Zero-point energy of ¹²¹Sb¹⁴N from local energies

The ¹Σ⁺ state of ¹²¹Sb¹⁴N, not rotating, is modelled in cm⁻¹ on the whole line by

H = −4.352 d²/dx² + V, V = 42300y² − 400y³ + 800y⁴, y = 1 − e⁻ˣ < 1.

Here x = 1.8(r − 1.856) for a bond length r in Å, and the reduced mass 12.55 u gives the kinetic coefficient K = 4.352. V was fitted to CCSD(T)/def2-TZVPP energies from 1.63 to 2.10 Å (rms error 9 cm⁻¹ about its unrounded minimum) and made to keep a single well outside that range; the rounded numbers define H.

Enclose the lowest eigenvalue E₀, and test the spectroscopic formulas for ¹²¹Sb¹⁴N against it. All claims are about this model, not about experiment.

Bounds, including any figure marked "at least", are rounded outwards (lower ones down, upper ones up). Slacks and percentages come from the printed numbers.

Expanding, V = 42300(x² − 1.009x³ + 0.6164x⁴ + …). Perturbation theory then gives levels Y₀₀ + ωₑ(v + ½) − ωₑxₑ(v + ½)², with ωₑ = 2√(4.352·42300) = 858.113279, ωₑxₑ = 4.290999 and Dunham's constant Y₀₀ = 0.035924.

A Morse curve D(y − η)² has levels (2v + 1)√(KD)(1 − η) − K(v + ½)². With D = 42250 and η = 0, V minus that curve is about 50y² − 400y³ + 800y⁴, which is at least −0.01 (lowest at y = 0.000). So

E₀ ≥ √(4.352·42250) − 4.352/4 − 0.01 ≥ 427.70.

For A = d/dx + W(y), H = K A†A + U with U = V − KW² + K(1 − y)dW/dy, so E₀ ≥ min U. A linear W repeats the Morse comparison. A term wy² in W would cancel the −400y³ at w ≈ −0.466, and keeps U bounded below for |w| < √(800/4.352) = 13.6. Take

W = −0.50473 + 98.6y − 0.467y²,
U ≈ 427.9985 − 0.005414y − 7.957y² + 0.7861y³ + 799.1y⁴.

U has minima 427.9788 at y = −0.071 and 427.9786 at y = 0.070, so E₀ ≥ 427.978. That removes 87% of the Morse bound's slack. It is still 0.042 under the best upper bound below, 428.019576. In an uncertified grid solution the discarded K⟨A†A⟩ accounts for 1.1×10⁻⁵ cm⁻¹, and the rest is the mean of U above the bound.

From above, take φ = exp(−98.09x − 98.6e⁻ˣ). Integrating by parts, 197.2⟨yⁿ⁺¹⟩ = (1.02 − n)⟨yⁿ⟩ + n⟨yⁿ⁻¹⟩, so ⟨y⟩ = 0.005172, ⟨y²⟩ = 0.005071518500, ⟨y³⟩ = 2.72553×10⁻⁵ and ⟨y⁴⟩ = 7.68793×10⁻⁵. The kinetic energy is 4.352·98.09/2, and

E₀ ≤ ⟨H⟩ ≈ 213.4438400 + 214.5252326 − 0.0109021 + 0.0615034, at most 428.019674.

The local energy Hφ/φ ≈ 427.98 + 8.582y − 9.97y² − 400y³ + 800y⁴ has variance σ² = 0.20549. Also V ≥ 42200y², which puts E₁ above 1275. Temple's inequality, E₀ ≥ ⟨H⟩ − σ²/(E₁ − ⟨H⟩), then lowers ⟨H⟩ by 0.20549/(1275 − 428.019674) ≈ 0.0002426, to E₀ ≥ 428.019431.

Now multiply φ by a polynomial F(y). Any positive ψ gives Barta's bound E₀ ≥ min Hψ/ψ, which is the factorization with W = −ψ′/ψ; a linear program chooses F for it. Temple's bound uses the F of lowest energy (Ritz's). Each slack is the distance below 428.019576, relative to the anharmonic shift |E₀ − ωₑ/2| = 1.04.

degree ≤ | Barta | slack | Temple | slack | Ritz (upper) | time
0 | 424.5 | 338% | 428.019431 | 0.014% | 428.019674 | 200 ms
2 | 427.63 | 37% | 428.01945 | 0.012% | 428.019627 | 400 ms
4 | 427.991 | 2.7% | 428.019575 | 9.6×10⁻⁵% | 428.019576 | 500 ms
6 | 428.01932 | 0.025% | 428.019575 | 9.6×10⁻⁵% | 428.019576 | 700 ms
8 | 428.019567 | 0.00087% | 428.019575 | 9.6×10⁻⁵% | 428.019576 | 1.1 s

Barta's certificate for degree ≤ 4 is F = 1 − 0.00523y − 0.003y² + 0.1557y³ + 0.04y⁴. Its local energy dips to 6340 at y = −2.734, 427.9917 at y = −0.068 and 427.9917 at y = 0.064, while φ has an rms width of 0.071 in y. Sturm's theorem shows that neither F nor (H − 427.991)(Fφ)/φ has a root with y ≤ 1.

Barta's bound passes Temple's for φ alone at degree 8. For ¹²¹Sb¹⁴N the best enclosure is 428.019575 ≤ E₀ ≤ 428.019576 cm⁻¹. Hence ωₑ/2 = 429.06 is too high by at least 1.0, ωₑ/2 − ωₑxₑ/4 = 427.9839 is too low by at least 0.035 and ωₑ/2 − ωₑxₑ/4 + Y₀₀ = 428.019814 is too high by at least 0.00023.

Gaps and ratios use the printed bounds unless stated. Intermediate decimals and uncertified values are each rounded from full precision. The final lower bound is the table's at degree 4, and the worked certificates are lower rungs.